A lower bound from overlapping impurity models for a C₁₂H₁₀ hydrocarbon with one pentagon and one hexagon in the Hubbard model

The molecule is C₁₂H₁₀, with the SMILES C=C1C=CC=C1c1ccccc1. Its 12 carbons, numbered in that order, have one π orbital each, and the 13 bonds are 1–2–…–12, 2–6 and 7–12. The Hamiltonian is H = −t Σ hᵢⱼ + U Σ nᵢ↑nᵢ↓, where hᵢⱼ = Σσ (c†ᵢσ cⱼσ + h.c.) hops along a bond. Here t = 1 and U = 1, so energies are in units of t.

We bound E₀, the lowest energy of this finite lattice model with 12 π electrons, by writing H as small impurity models plus free electrons.

Bounds are rounded outwards (lower ones down, upper ones up). Gaps and their percentages come from the printed numbers.

The Hückel levels are −2.343, −1.927, −1.203, −1 (twice), −0.471, 0.233, 1 (twice), 1.645, 1.814 and 2.253, so 12 free electrons close a shell below a gap of 0.704. The best determinant found gives −12.860 and a Lanczos vector of spin 0 over 853,776 determinants gives E₀ ≤ −13.069. The difference, 0.209, serves as the correlation energy.

Let P be the spin-summed density matrix of free electrons at a temperature τ. For τ = 0.2, the best of seven tried for single atoms, the chemical potential is −0.10 and the occupations, each rounded from its full value, are over 1.99 (×2), 1.99, 1.98 (×2), 1.72, 0.31, 0.01 (×2) and under 0.01 (×3). In P, atom i is tied to just one other orbital, its bath fᵢ ∝ Σ Pᵢⱼcⱼ over j ≠ i. Since n↑n↓ = 0.5(n − 1)² + 0.5(n − 1), we take from H, for each atom, the two-orbital piece 0.5(nᵢ − 1)² − vΣσ(c†ᵢσfᵢσ + h.c.) + a(nᵢ − 1) + b(Σσ f†ᵢσfᵢσ − 1), with fᵢ normalized. What remains has no interaction, and the lowest energies of all the parts add up to a lower bound, although the fᵢ overlap. A piece's lowest energy is taken over all electron numbers. Below, fᵢ is row i of 100P, rounded and without its smallest entries, for the first of the equivalent atoms; v, a and b are tuned; and the slack is the piece's mean in the symmetry-averaged trial state less its bound.

atoms | fᵢ ∝ | v | a | b | energy ≥ | slack
1 | 73c₂ − 24c₄ − 21c₅ + 12c₃ + 12c₆ − 9c₇ − 5c₈ − 5c₁₂ + 4c₁₀ | 0.28 | −0.02 | −0.3 | −0.3907 | 0.020
2 | 73c₁ + 48c₃ + 42c₆ − 12c₅ − 9c₄ − 7c₈ − 7c₁₂ + 4c₁₀ | 0.75 | 0.77 | 0.71 | −1.2717 | 0.010
3 | 69c₄ + 48c₂ − 22c₆ + 12c₁ − 9c₅ + 8c₈ + 8c₁₂ − 6c₇ − 6c₁₀ | 0.23 | 0.17 | 0.19 | −0.2772 | 0.043
4 | 69c₃ + 59c₅ − 24c₁ − 9c₂ − 9c₆ − 9c₇ | 0.38 | 0.29 | 0.37 | −0.5581 | 0.029
5 | 63c₆ + 59c₄ − 21c₁ − 14c₈ − 14c₁₂ − 12c₂ + 10c₁₀ − 9c₃ | 0.3 | 0.18 | 0.27 | −0.4028 | 0.030
6 | 63c₅ + 44c₇ + 42c₂ − 22c₃ + 12c₁ − 9c₄ − 6c₉ − 6c₁₁ | 0.27 | 0.17 | 0.24 | −0.3476 | 0.040
7 | 59c₈ + 59c₁₂ + 44c₆ − 27c₁₀ − 9c₁ − 9c₄ − 6c₃ | 0.4 | 0.38 | 0.36 | −0.5883 | 0.022
8, 12 | 68c₉ + 59c₇ − 30c₁₁ − 14c₅ + 8c₃ − 7c₂ − 5c₁ | 0.34 | 0.07 | 0.08 | −0.4746 | 0.023
9, 11 | 68c₈ + 65c₁₀ − 30c₁₂ − 6c₆ | 0.66 | 0.22 | 0.24 | −1.0936 | 0.009
10 | 65c₉ + 65c₁₁ − 27c₇ + 10c₅ − 6c₃ + 4c₁ + 4c₂ | 0.25 | 0.11 | 0.14 | −0.3094 | 0.035

The 12 pieces add up to at least −7.2822. H's one-body matrix less theirs has eigenvalues e = −2.151, −1.504, −0.879, −0.559, −0.306 (twice), −0.302, −0.300, −0.298, 0.113, 0.337 and 0.905, and the remainder is Σ e(n − 1) over those orbitals. With 12 electrons Σ e(n − 1) is at least −6.161, so E₀ ≥ −6.161 − 7.2822 = −13.4432. The 12 pieces' slacks add up to 0.293, which is 78% of the 0.3742 between this and the upper bound. The pieces take so much hopping that the gap at the Fermi level shrinks from 0.704 to almost nothing in the remainder.

With P unrounded, τ sets how far the baths reach. A piece can also be a bond with its baths (orthogonalized to it and each other), any one-body terms and tuned shares of U. Each bound is found and verified in about 0.2 s for atoms and 1 s for bonds, and gaps are shares of the correlation energy.

τ | neighbours' share of Σ Pᵢⱼ², i ≠ j | E₀ ≥ from 12 atoms | gap | E₀ ≥ from 13 bonds | gap
0.1 | 86% | −13.450 | 182% | −13.167 | 47%
0.2 | 89% | −13.416 | 166% | −13.195 | 60%
0.3 | 92% | −13.443 | 179% | −13.206 | 66%
0.5 | 96% | −13.548 | 229% | −13.212 | 68%
0.7 | 98% | −13.681 | 293% | −13.230 | 77%
1 | 99% | −13.827 | 363% | −13.258 | 90%
2 | 99.9% | −13.983 | 437% | −13.293 | 107%

At τ = 0.1, the 17 connected triples with their baths (up to six orbitals, 39 s) give E₀ ≥ −13.095, a gap of 12%. Without baths, the bounds and gaps are −15.729 (1273%) for atoms, −14.868 (861%) for bonds, −14.038 (464%) for triples and −13.417 (167%) for connected sets of four. At best, −13.095 ≤ E₀ ≤ −13.069. At other U, the best of those temperatures give:

U | best determinant | E₀ ≤ | τ | E₀ ≥ from atoms | gap | τ | E₀ ≥ from bonds | gap
0.5 | −14.372 | −14.424 | 0.1 | −14.519 | 183% | 0.1 | −14.450 | 50%
2 | −9.846 | −10.697 | 0.5 | −11.661 | 113% | 0.7 | −11.048 | 41%
4 | −5.722 | −7.293 | 1 | −9.082 | 114% | 1 | −7.891 | 38%
8 | −2.964 | −4.117 | 2 | −5.864 | 152% | 2 | −4.648 | 46%